Adsorbed layer on the checkerboard lattice, with V₁, V₂, V₃ and W

The infinite checkerboard lattice consists of the integer points (x, y) with x + y odd, with metric R² = x² + y². Only symmetries that also keep the grid of points with x and y both even count. Each site has an occupation n = 0 or 1, and H = Σ V nᵢnⱼ + Σ W nᵢnⱼnₖ, counting each pair once, with couplings labelled by symmetry class. The particles model adatoms on the bridge sites of an fcc(100) face, ignoring any lower symmetry of the substrate. W acts on every image of the straight row (0,−1), (1,0), (2,1) (2 per site).

class | R² | example | pairs per site
1 | 2 | (1,0) to (0,1) | 2
2 | 4 | (−1,0) to (1,0) | 1
3 | 8 | (−1,0) to (1,2) | 2

Bound the least energy per site E₀ at each coverage θ from 0 to 1, for (V₁, V₂, V₃, W) = (5, 1, 2, −1), (3, 1, 1, −1), (4, 3, 2, −1), (3, 2, 1, 1), (5, 2, 1, −2), (12, 12, 2, 1), (6, −1, 2, −1), (6, −2, 1, 1), (3, −1, 1, −1) and (12, −8, 6, −5).

With spatial averages θ = ⟨n⟩, P = ⟨nᵢnⱼ⟩ and T = ⟨nᵢnⱼnₖ⟩, the energy per site is E = 2V₁P₁ + V₂P₂ + 2V₃P₃ + 2WT. An inequality that holds in every state of a small cluster can be averaged over all the cluster's symmetry images. That makes it a linear constraint on these moments in any configuration, periodic or not. Below, a, b, c, … are the values on a cluster's sites, in order, and brackets give the classes of their pairs. Coexisting domains of two structures attain the chord between their points (θ, E). Kanamori's method proves a chord to be E₀ by writing E minus the chord as a sum of nonnegative terms.

For (5, 1, 2, −1), E = 10P₁ + P₂ + 4P₃ − 2T. A search of periodic cells suggests these structures, with moments (θ, P₁, P₂, P₃, T):
I: the empty lattice; (0, 0, 0, 0, 0); E = 0
II: particles only where y ≡ 1 mod 4 (4-site cell); (1/4, 0, 0, 0, 0); E = 0
III: particles only where y ≡ 0 mod 3 (6-site cell); (1/3, 0, 1/6, 0, 0); E = 1/6
IV: particles only where x ≡ 0 mod 2 (2-site cell); (1/2, 0, 1/2, 1/2, 0); E = 5/2
V: vacancies only where y ≡ 0 mod 3 (6-site cell); (2/3, 1/3, 1/2, 1/3, 0); E = 31/6
VI: vacancies only where y ≡ 1 mod 4 (4-site cell); (3/4, 1/2, 1/2, 1/2, 1/4); E = 7
VII: the full lattice; (1, 1, 1, 1, 1); E = 13

On the straight row a (0,−1), b (1,0), c (2,1) [ac in class 3; abc in T], L₁ = ⟨ac(1−b)⟩ = P₃ − T ≥ 0.
Chord I–II is exact, as E = 2L₁ + 10P₁ + P₂ + 2P₃ ≥ 0.
On the square a (0,−1), b (−1,0), c (1,0), d (0,1) [ab, ac, bd, cd in class 1; ad, bc in 2], the integer N = a+b+c+d has ⟨N⟩ = 4θ and ⟨N²⟩ = 4θ + 8P₁ + 4P₂, so (N−1)(N−2) ≥ 0 gives L₂ = 1 − 4θ + 4P₁ + 2P₂ ≥ 0.
Chord II–III is exact, as E − (2θ − 1/2) = 2L₁ + (1/2)L₂ + 8P₁ + 2P₃ ≥ 0.
On (0,−1), (1,0), (2,1) [ab, bc in 1; ac in 3; abc in T], L₃ = ⟨(1−a)(1−b)(1−c)⟩ = 1 − 3θ + 2P₁ + P₃ − T ≥ 0.
Chord III–IV is exact, as E − (14θ − 9/2) = (1/2)L₂ + 4L₃ + 2T ≥ 0.
On the sites of L₂, N = a+b+c+d has ⟨N⟩ = 4θ and ⟨N²⟩ = 4θ + 8P₁ + 4P₂, so (N−2)(N−3) ≥ 0 gives L₄ = 3 − 8θ + 4P₁ + 2P₂ ≥ 0.
Chord IV–V is exact, as E − (16θ − 11/2) = 4L₃ + (1/2)L₄ + 2T ≥ 0.
On (−1,0), (1,2) [in class 3], L₅ = ⟨(1−a)(1−b)⟩ = 1 − 2θ + P₃ ≥ 0.
On (1,0), (0,1) [in class 1], L₆ = ⟨(1−a)(1−b)⟩ = 1 − 2θ + P₁ ≥ 0.
Chord V–VI is exact, as E − (22θ − 19/2) = 2L₃ + (1/2)L₄ + 2L₅ + 4L₆ ≥ 0.
On (−1,0), (1,0) [in class 2], L₇ = ⟨(1−a)(1−b)⟩ = 1 − 2θ + P₂ ≥ 0.
Chord VI–VII is exact, as E − (24θ − 11) = 2L₃ + 2L₅ + 6L₆ + L₇ ≥ 0.

So at chemical potential μ the ground state has θ = 1/4 for 0 < μ < 2, θ = 1/3 for 2 < μ < 14, θ = 1/2 for 14 < μ < 16, θ = 2/3 for 16 < μ < 22 and θ = 3/4 for 22 < μ < 24. A linear program at fixed θ also bounds E₀, starting from the range that the one-site moment leaves each term alone (Fréchet's inequalities). The table gives its bound at the θ of II, III, IV, V and VI as larger clusters are admitted, and the worst gap there, relative to the 77/54 by which III beats a random arrangement with the same θ, which has E = 43/27.

θ | 1/4 | 1/3 | 1/2 | 2/3 | 3/4 | gap
each term alone (Fréchet) | −1/2 | −2/3 | −1 | 11/3 | 6 | 245%
plus L on ≤ 3 sites | 0 | 0 | 2 | 5 | 7 | 35%
plus L on ≤ 4 sites | 0 | 1/6 | 5/2 | 31/6 | 7 | 0

For (3, 1, 1, −1), E = 6P₁ + P₂ + 2P₃ − 2T. The candidates are:
I: θ = 0, E = 0
II: θ = 1/4, E = 0
III: θ = 1/3, E = 1/6
IV: θ = 1/2, E = 3/2
VI: θ = 3/4, E = 4
VII: θ = 1, E = 7

Chord I–II is exact, as E = 2L₁ + 6P₁ + P₂ ≥ 0.
Chord II–III is exact, as E − (2θ − 1/2) = 2L₁ + (1/2)L₂ + 4P₁ ≥ 0.
Chord III–IV is exact, as E − (8θ − 5/2) = (1/2)L₂ + 2L₃ ≥ 0.
Chord IV–VI is exact, as E − (10θ − 7/2) = 2L₃ + (1/2)L₄ ≥ 0.
Chord VI–VII is exact, as E − (12θ − 5) = 2L₃ + 2L₆ + L₇ ≥ 0.
So θ = 1/4 for 0 < μ < 2, θ = 1/3 for 2 < μ < 8, θ = 1/2 for 8 < μ < 10 and θ = 3/4 for 10 < μ < 12. At θ = 1/3 the linear program's bound, with Fréchet's inequalities always kept, drops from 1/6 to 0 without L₂. No other single L matters there.

For (4, 3, 2, −1), E = 8P₁ + 3P₂ + 4P₃ − 2T. The candidates are:
I: θ = 0, E = 0
II: θ = 1/4, E = 0
III: θ = 1/3, E = 1/2
VIII: particles only at (1,0), (0,1), (2,1), (1,2), with periods (4,0), (0,4) (8-site 2×2 cell); (1/2, 1/4, 0, 0, 0); E = 2
VI: θ = 3/4, E = 7
VII: θ = 1, E = 13

Chord I–II is exact, as E = 2L₁ + 8P₁ + 3P₂ + 2P₃ ≥ 0.
Chord II–III is exact, as E − (6θ − 3/2) = 2L₁ + (3/2)L₂ + 2P₁ + 2P₃ ≥ 0.
Chord III–VIII is exact, as E − (9θ − 5/2) = L₁ + (3/2)L₂ + L₃ + 2P₃ ≥ 0.
Chord VIII–VI is exact, as E − (20θ − 8) = 2L₃ + L₄ + 2L₅ + L₇ ≥ 0.
Chord VI–VII is exact, as E − (24θ − 11) = 2L₃ + 2L₅ + 4L₆ + 3L₇ ≥ 0.
So θ = 1/4 for 0 < μ < 6, θ = 1/3 for 6 < μ < 9, θ = 1/2 for 9 < μ < 20 and θ = 3/4 for 20 < μ < 24. At θ = 1/2 the linear program's bound drops from 2 to 3/2 without L₃. No other single L matters there.

For (3, 2, 1, 1), E = 6P₁ + 2P₂ + 2P₃ + 2T. The candidates are:
I: θ = 0, E = 0
II: θ = 1/4, E = 0
III: θ = 1/3, E = 1/3
VIII: θ = 1/2, E = 3/2
V: θ = 2/3, E = 11/3
VI: θ = 3/4, E = 11/2
VII: θ = 1, E = 12

Chord I–II is exact, as E = 6P₁ + 2P₂ + 2P₃ + 2T ≥ 0.
Chord II–III is exact, as E − (4θ − 1) = L₂ + 2P₁ + 2P₃ + 2T ≥ 0.
Chord III–VIII is exact, as E − (7θ − 2) = L₂ + L₃ + P₃ + 3T ≥ 0.
Chord VIII–V is exact, as E − (13θ − 5) = L₃ + L₄ + L₅ + 3T ≥ 0.
On (0,−1), (1,0), (2,1) [ab, bc in class 1; abc in T], L₈ = ⟨b(1−a)(1−c)⟩ = θ − 2P₁ + T ≥ 0.
Chord V–VI is exact, as E − (22θ − 11) = L₄ + 2L₅ + 6L₆ + 2L₈ ≥ 0.
Chord VI–VII is exact, as E − (26θ − 14) = 2L₅ + 10L₆ + 2L₇ + 2L₈ ≥ 0.
So θ = 1/4 for 0 < μ < 4, θ = 1/3 for 4 < μ < 7, θ = 1/2 for 7 < μ < 13, θ = 2/3 for 13 < μ < 22 and θ = 3/4 for 22 < μ < 26. At θ = 2/3 the linear program's bound drops from 11/3 to 10/3 without L₄. No other single L matters there.

For (5, 2, 1, −2), E = 10P₁ + 2P₂ + 2P₃ − 4T. The candidates are:
I: θ = 0, E = 0
II: θ = 1/4, E = 0
III: θ = 1/3, E = 1/3
IV: θ = 1/2, E = 2
IX: vacancies only at (1,0), with periods (2,2), (2,−2) (4-site √2×√2 cell); (3/4, 1/2, 1/2, 3/4, 1/2); E = 11/2
VII: θ = 1, E = 10

On the sites of L₈, ⟨ab(1−c) + bc(1−a)⟩ = 2P₁ − 2T, so L₉ = P₁ − T ≥ 0.
Chord I–II is exact, as E = 2L₁ + 2L₉ + 8P₁ + 2P₂ ≥ 0.
Chord II–III is exact, as E − (4θ − 1) = 2L₁ + L₂ + 2L₉ + 4P₁ ≥ 0.
Chord III–IV is exact, as E − (10θ − 3) = L₂ + 2L₃ + 2L₉ ≥ 0.
Chord IV–IX is exact, as E − (14θ − 5) = 2L₃ + L₄ + 2L₉ ≥ 0.
Chord IX–VII is exact, as E − (18θ − 8) = 2L₃ + 4L₆ + 2L₇ + 2L₉ ≥ 0.
So θ = 1/4 for 0 < μ < 4, θ = 1/3 for 4 < μ < 10, θ = 1/2 for 10 < μ < 14 and θ = 3/4 for 14 < μ < 18. At θ = 1/3 the linear program's bound drops from 1/3 to 0 without L₂ and −1/3 without L₉. No other single L matters there.

For (12, 12, 2, 1), E = 24P₁ + 12P₂ + 4P₃ + 2T. The candidates are:
I: θ = 0, E = 0
II: θ = 1/4, E = 0
VIII: θ = 1/2, E = 6
V: θ = 2/3, E = 46/3
VI: θ = 3/4, E = 41/2
VII: θ = 1, E = 42

Chord I–II is exact, as E = 24P₁ + 12P₂ + 4P₃ + 2T ≥ 0.
Chord II–VIII is exact, as E − (24θ − 6) = 6L₂ + 4P₃ + 2T ≥ 0.
Chord VIII–V is exact, as E − (56θ − 22) = 6L₄ + 4L₅ + 2T ≥ 0.
Chord V–VI is exact, as E − (62θ − 26) = 6L₄ + 4L₅ + 4L₆ + 2L₈ ≥ 0.
Chord VI–VII is exact, as E − (86θ − 44) = 4L₅ + 28L₆ + 12L₇ + 2L₈ ≥ 0.
So θ = 1/4 for 0 < μ < 24, θ = 1/2 for 24 < μ < 56, θ = 2/3 for 56 < μ < 62 and θ = 3/4 for 62 < μ < 86.

For (6, −1, 2, −1), E = 12P₁ − P₂ + 4P₃ − 2T. The candidates are:
I: θ = 0, E = 0
X: particles only where y ≡ 0 mod 4 (4-site cell); (1/4, 0, 1/4, 0, 0); E = −1/4
III: θ = 1/3, E = −1/6
IV: θ = 1/2, E = 3/2
V: θ = 2/3, E = 29/6
XI: vacancies only where y ≡ 0 mod 4 (4-site cell); (3/4, 1/2, 3/4, 1/2, 1/4); E = 27/4
VII: θ = 1, E = 13

On the sites of L₇, L₁₀ = ⟨b(1−a)⟩ = θ − P₂ ≥ 0.
Chord I–X is exact, as E + θ = 2L₁ + L₁₀ + 12P₁ + 2P₃ ≥ 0.
On a (−1,0), b (1,0), c (−2,1), d (0,1), e (1,2) [ac, ad, bd, de in 1; ab in 2; be, cd in a further class 2′, with R² = 4; ae in 3; bc, ce in a further class 4, with R² = 10], N = 2a−b+c+d+e has ⟨N⟩ = 4θ and ⟨N²⟩ = 8θ + 8P₁ − 4P₂ + 4P₃, so (N−1)(N−2) ≥ 0 gives L₁₁ = 1 − 2θ + 4P₁ − 2P₂ + 2P₃ ≥ 0.
Chord X–III is exact, as E − (θ − 1/2) = 2L₁ + (1/2)L₁₁ + 10P₁ + P₃ ≥ 0.
Chord III–IV is exact, as E − (10θ − 7/2) = (5/6)L₂ + (4/3)L₃ + (2/3)L₉ + (4/3)L₁₁ ≥ 0.
On the sites of L₁₁, N = 2a−b+c+d+e has ⟨N⟩ = 4θ and ⟨N²⟩ = 8θ + 8P₁ − 4P₂ + 4P₃, so (N−2)(N−3) ≥ 0 gives L₁₂ = 3 − 6θ + 4P₁ − 2P₂ + 2P₃ ≥ 0.
Chord IV–V is exact, as E − (20θ − 17/2) = 3L₃ + 4L₆ + (1/2)L₁₂ + T ≥ 0.
Chord V–XI is exact, as E − (23θ − 21/2) = 2L₃ + L₅ + 6L₆ + (1/2)L₁₂ ≥ 0.
Chord XI–VII is exact, as E − (25θ − 12) = 2L₃ + 2L₅ + 8L₆ + L₁₀ ≥ 0.
So θ = 1/4 for −1 < μ < 1, θ = 1/3 for 1 < μ < 10, θ = 1/2 for 10 < μ < 20, θ = 2/3 for 20 < μ < 23 and θ = 3/4 for 23 < μ < 25. At θ = 1/2 the linear program's bound drops from 3/2 to 11/10 without L₃. No other single L matters there.

For (6, −2, 1, 1), E = 12P₁ − 2P₂ + 2P₃ + 2T. The candidates are:
I: θ = 0, E = 0
X: θ = 1/4, E = −1/2
IV: θ = 1/2, E = 0
V: θ = 2/3, E = 11/3
XI: θ = 3/4, E = 6
VII: θ = 1, E = 14

Chord I–X is exact, as E + 2θ = 2L₁₀ + 12P₁ + 2P₃ + 2T ≥ 0.
Chord X–IV is exact, as E − (2θ − 1) = L₁₁ + 8P₁ + 2T ≥ 0.
Chord IV–V is exact, as E − (22θ − 11) = 8L₆ + L₁₂ + 2T ≥ 0.
Chord V–XI is exact, as E − (28θ − 15) = 12L₆ + 2L₈ + L₁₂ ≥ 0.
Chord XI–VII is exact, as E − (32θ − 18) = 2L₅ + 16L₆ + 2L₈ + 2L₁₀ ≥ 0.
So θ = 1/4 for −2 < μ < 2, θ = 1/2 for 2 < μ < 22, θ = 2/3 for 22 < μ < 28 and θ = 3/4 for 28 < μ < 32.

For (3, −1, 1, −1), E = 6P₁ − P₂ + 2P₃ − 2T. The candidates are:
I: θ = 0, E = 0
X: θ = 1/4, E = −1/4
III: θ = 1/3, E = −1/6
IV: θ = 1/2, E = 1/2
VII: θ = 1, E = 5

Chord I–X is exact, as E + θ = 2L₁ + L₁₀ + 6P₁ ≥ 0.
Chord X–III is exact, as E − (θ − 1/2) = L₁ + L₉ + (1/2)L₁₁ + 3P₁ ≥ 0.
Chord III–IV is exact, as E − (4θ − 3/2) = (1/6)L₂ + (2/3)L₃ + (4/3)L₉ + (2/3)L₁₁ ≥ 0.
Chord IV–VII is exact, as E − (9θ − 4) = 2L₃ + 2L₆ + L₁₀ ≥ 0.
So θ = 1/4 for −1 < μ < 1, θ = 1/3 for 1 < μ < 4 and θ = 1/2 for 4 < μ < 9. At θ = 1/2 the linear program's bound drops from 1/2 to 3/10 without L₃. No other single L matters there.

For (12, −8, 6, −5), E = 24P₁ − 8P₂ + 12P₃ − 10T. The candidates are:
I: θ = 0, E = 0
X: θ = 1/4, E = −2
III: θ = 1/3, E = −4/3
IV: θ = 1/2, E = 2
XI: θ = 3/4, E = 19/2
VII: θ = 1, E = 18

Chord I–X is exact, as E + 8θ = 10L₁ + 8L₁₀ + 24P₁ + 2P₃ ≥ 0.
Chord X–III is exact, as E − (8θ − 4) = 4L₁ + 6L₉ + 4L₁₁ + 2P₁ ≥ 0.
On a (2,−1), b (−1,0), c (1,0), d (0,1), e (1,2), add these lines, whose means follow the arrows:
  b − (a + d + e) → −2θ
  2ac + bd + de → 4P₁
  −2bc → −2P₂
  ad + be → 2P₃
  ae − ab → 0, in class 4
  −(acd + bde) → −2T
Over 2⁵ states the least sum is −1, so L₁₃ = 1 − 2θ + 4P₁ − 2P₂ + 2P₃ − 2T ≥ 0.
Chord III–IV is exact, as E − (20θ − 8) = 4L₃ + L₁₁ + 3L₁₃ ≥ 0.
Chord IV–XI is exact, as E − (30θ − 13) = 10L₃ + 6L₁₀ + L₁₂ ≥ 0.
Chord XI–VII is exact, as E − (34θ − 16) = 10L₃ + 2L₅ + 4L₆ + 8L₁₀ ≥ 0.
So θ = 1/4 for −8 < μ < 8, θ = 1/3 for 8 < μ < 20, θ = 1/2 for 20 < μ < 30 and θ = 3/4 for 30 < μ < 34.

The searches whose results were kept took 0.8 s.